Barta's bound for the XXZ model on a 10-site fragment of the simple cubic lattice

For 10 spins 1/2, H = Σ (SᵢˣSⱼˣ + SᵢʸSⱼʸ + 0.5 SᵢᶻSⱼᶻ) over 12 bonds: 1–2, 1–6, 2–3, 2–4, 2–7, 3–8, 4–9, 5–7, 5–10, 6–7, 7–8, 7–9. Bound the lowest energy E with total Sᶻ = 0, and the step from E to the lowest energy with Sᶻ = 1.

Bounds are rounded outwards (lower ones down, upper ones up) unless marked “about”, and the stars' minima are rounded down. Errors and the step's range come from the printed bounds.

Rotating the sublattice {1,3,4,7,10} by π about z (Marshall) makes every exchange element −1/2, so E ≥ min Hψ/ψ for any ψ > 0 on the 252 configurations with 5 spins down. If a counts antiparallel bonds, ψ = 1 has Hψ/ψ = 1.5 − 0.75a. As a is at most 12 and averages 12×2×5×5/(10×9) = 20/3, −7.5 ≤ E ≤ −3.500.

Take ψ = tᵃ with t = 1.22. Exchanging an antiparallel bond's spins adds −½t^(the change in a) to the diagonal energy. The worst configuration at each a:
a | configurations | down spins of the worst | Hψ/ψ
12 | 2 | {2,5,6,8,9} | −1.5 − ½(t⁻¹ + 3t⁻² + 3t⁻⁴ + 4t⁻⁵ + t⁻⁷) ≥ −4.460
11 | 2 | {1,3,4,5,7} | −1.25 − ½(t + 3t⁻² + 3t⁻³ + 3t⁻⁴ + t⁻⁵) ≥ −4.556
10 | 6 | {2,4,5,6,8} | −1 − ½(t² + t⁻¹ + 4t⁻² + 4t⁻³) ≥ −4.600
9 | 12 | {3…7} | −0.75 − ½(t² + t + 3t⁻¹ + 4t⁻²) ≥ −4.678
8 | 48 | {2…6} | −0.5 − ½(2t² + t + 1 + 3t⁻¹ + t⁻²) ≥ −4.664
7 | 70 | {4…8} | −0.25 − ½(t³ + 2t² + 2t + 1 + t⁻²) ≥ −4.703
6 | 44 | {1…5} | −½(t⁵ + 3t² + t + t⁻¹) ≥ −4.604
5 | 56 | {5…9} | 0.25 − ½(t⁷ + 3t² + t) ≥ −4.604
4 | 12 | {1,2,3,4,6} | 0.5 − ½(t⁵ + t³ + 2t²) ≥ −3.248
So E ≥ −4.703. Raising t worsens the row a = 7, and lowering it a = 9. Numerically, those values of a hold 24% and 12% of the true state's weight.

For comparison, a star of d bonds with Sᶻ = m has its lowest level at −Δ/4 − ½√((d+1)²/4 + (Δ² − 1)m²) if |m| ≤ (d − 1)/2, where Δ = 0.5 is the zz coupling. Its polarized states, at Δd/4, lie higher. H is the sum of the stars of 2 and 4 bonds around {2,5,6,8,9}, with the minima −0.125 − ½√(1.5² − 0.75×0.5²) and −0.125 − ½√(2.5² − 0.75×0.5²), so E ≥ −4×0.844 − 1.357 = −4.733.

The eigenvector certifies −4.29405 ≤ E ≤ −4.29404. Barta's and Rayleigh's bounds, each optimized, with parameters counted after symmetry and errors relative to that upper end:
  tᵃ (1 parameter): −4.684 (9.1%) and −4.030 (6.1%)
  a factor per bond (6 parameters): −4.434 (3.3%) and −4.2846 (0.22%)
  + pairs at distance 2 (12 parameters): −4.348 (1.3%) and −4.2922 (0.043%)
  + all pairs (12 parameters): −4.348 (1.3%) and −4.2922 (0.043%)
Rayleigh's best t is about 1.307, and at its unrounded value Barta's bound is about −6.2.

With 4 spins down, such functions give [−3.997, −3.9113]. So by them alone the step lies between −3.997 + 4.2922 = 0.2952 and −3.9113 + 4.348 = 0.4367. That sector's eigenvector certifies [−3.91716, −3.91715], and the two eigenvectors narrow the difference to [0.37688, 0.3769].